Closed-form bounds for [5]triangulene in the Hubbard model

The molecule is C₄₆H₁₈, with the SMILES [CH]1C=CC2=CC3=CC4=CC5=CC=CC6=CC7=CC8=C9C%10=C%11C(=CC%12=C%13C(=C3C3=C4C(=C65)C7=C9C3=C%11%13)C2=C1[CH]%12)[CH]C1=C%10C(=C8)[CH]C=C1. Its 46 carbons, numbered in that order, have one π orbital each, and the 60 bonds are 1–2–…–31, 32–33–34–35, 36–37–38, 39–40–41–42–43, 44–45–46, 1–37, 4–36, 6–27, 8–29, 10–31, 14–31, 16–32, 18–43, 19–33, 20–41, 21–35, 22–39, 24–38, 25–35, 26–36, 28–34, 30–32, 40–46 and 42–44. The Hamiltonian is H = −t Σ hᵢⱼ + U Σ nᵢ↑nᵢ↓, where hᵢⱼ = Σσ (c†ᵢσ cⱼσ + h.c.) hops along a bond. Here t = 1 and U = 3, so energies are in units of t.

We bracket E₀, the lowest energy of this finite lattice model with 46 π electrons, from the bond graph and its spectrum. Working figures are rounded, while bounds come from interval arithmetic.

Bounds are rounded outwards (lower ones down, upper ones up), and working figures to the nearest. Gaps and percentages come from the printed bounds.

The graph is bipartite, with the 25 atoms 1, 3, 5, 7, 9, 11, 13, 15, 17, 19, 21, 23, 25, 27, 29, 31, 32, 34, 36, 38, 39, 41, 43, 44 and 46 on one sublattice and 21 on the other, so by Lieb's theorem the ground state has spin 2. Its adjacency matrix A has four zero eigenvalues, and the others are ±x, with x = 2.79637, 2.53005 (twice), 2.19283, 2.15494 (twice), 1.76637 (twice), 1.73205, 1.68328, 1.33983 (twice), 1.32648, 1.21643 (twice), 1 (three times), 0.88251 and 0.74844 (twice). Dropping the repulsion gives E₀ ≥ −2Σx ≥ −66.252.

At half filling the repulsion equals 1.5Σ(nᵢ − 1)². Give each atom all of its repulsion and half of each hop. Its d neighbours act as one orbital with hopping √d/2, so that star's lowest energy is 0.75 − √(0.5625 + d). With 18 of degree 2 and 28 of degree 3, E₀ ≥ −18×0.8508 − 28×1.1375 = −47.1644.

Langer and Mattis's bound splits H − 34.5 by spin, into two copies of Tσ + 0.75Σsᵢ(nᵢσ − ½), where Tσ is one spin's hopping and sᵢ = 2nᵢ,−σ − 1 = ±1 is conserved. With s the diagonal matrix of those signs, each is at least −½tr√(A² + 0.5625 − 0.75(As + sA)). Changing sign on one sublattice reverses only the last term, so by concavity it can be dropped:
E₀ ≥ 34.5 − tr√(A² + 0.5625) ≈ 34.5 − 2(2.89520 + 2×2.63887 + 2.31754 + 2×2.28172 + 2×1.91900 + 1.88746 + 1.84281 + 2×1.53546 + 1.52383 + 2×1.42906 + 3×1.25000 + 1.15816 + 2×1.05956) − 4×0.75 = −42.70468, and the certified bound is E₀ ≥ −42.705.

Counting closed walks avoids the eigenvalues. From tr A² = 120, Jensen's inequality gives E₀ ≥ 34.5 − 46√(60/23 + 0.5625) ≥ −47.417. The graph has 60 bonds, 102 two-bond paths, 174 three-bond paths, 28 three-armed stars and 15 6-cycles, so tr A⁴ = 2×60 + 4×102 = 528 and tr A⁶ = 2×60 + 12×102 + 6×174 + 12×28 + 12×15 = 2904. The Gauss rule with these moments of y = x² has nodes at the roots of 206y² − 1463y + 1452, 1.1928 and 5.9091, with weights 32.1904 and 13.8096. It can only overestimate √(y + 0.5625), whose fourth derivative is negative, so E₀ ≥ −43.280, which recovers 88% of the 4.712 that Jensen lost.

For upper bounds, let the two spins fill the negative levels of −A with opposite staggered potentials ±Δ. At Δ = 0.8, with ω = √(x² + Δ²), each eigenvalue ±x contributes −x²/ω to the hopping energy and Δ/ω to the total staggered moment.

x | eigenvalues | ω | x²/ω | Δ/ω
2.79637 | 2 | 2.9086 | 2.6885 | 0.2750
2.53005 | 4 | 2.6535 | 2.4123 | 0.3015
2.19283 | 2 | 2.3342 | 2.0600 | 0.3427
2.15494 | 4 | 2.2986 | 2.0203 | 0.3480
1.76637 | 4 | 1.9391 | 1.6090 | 0.4126
1.73205 | 2 | 1.9079 | 1.5724 | 0.4193
1.68328 | 2 | 1.8637 | 1.5203 | 0.4293
1.33983 | 4 | 1.5605 | 1.1504 | 0.5127
1.32648 | 2 | 1.5490 | 1.1359 | 0.5165
1.21643 | 4 | 1.4559 | 1.0163 | 0.5495
1.00000 | 6 | 1.2806 | 0.7809 | 0.6247
0.88251 | 2 | 1.1911 | 0.6539 | 0.6716
0.74844 | 4 | 1.0955 | 0.5113 | 0.7303
0.00000 | 4 | 0.8000 | 0.0000 | 1.0000

The hopping energy is −58.8258, and the moment per atom is m = 0.53207. Each atom's double occupancy is (1 − mᵢ²)/4, and uneven moments only lower the total, so this spin-density wave's repulsion is at most 34.5(1 − m²) ≈ 24.7331, and E₀ ≤ −34.092. A self-consistent unrestricted determinant reaches −34.235, with |n↑ − n↓| = 0.63 (5, 7, 9, 15, 17, 23, 38, 39, 43), 0.60 (1, 3, 11, 13, 44, 46), 0.57 (2, 12, 45), 0.47 (31, 36, 41), 0.46 (4, 6, 8, 10, 14, 16, 18, 19, 21, 22, 24, 25, 27, 29, 32, 37, 40, 42) and 0.45 (20, 26, 28, 30, 33, 34, 35) on the atoms in brackets.

A product of singlets puts the six-electron ground state on the hexagons {1, 2, 3, 4, 36, 37}, {6, 7, 8, 27, 28, 29}, {10, 11, 12, 13, 14, 31}, {19, 20, 21, 33, 34, 35} and {40, 41, 42, 44, 45, 46} (at most −4.4333 each) and the two-electron one on 15–16, 17–18, 22–39, 23–24, 25–26 and 30–32 (1.5 − √6.25 = −1.0000 each), and leaves one electron on each of atoms 5, 9, 38 and 43. The other 24 bonds average to zero, so E₀ ≤ −28.166.

With the unrestricted determinant, −42.705 ≤ E₀ ≤ −34.235, a gap of 25% of that state's binding energy from separate atoms. The ground state is also a trial state at any other U′, with energy E₀ + (U′ − 3)D, where D = Σ⟨nᵢ↑nᵢ↓⟩. Langer and Mattis's bound is −66.252 at U′ = 0 and −22.730 at U′ = 9, so (−22.730 + 34.235)/6 ≤ D ≤ (−34.235 + 66.252)/3. The mean double occupancy D/46 therefore lies between 0.041 and 0.233.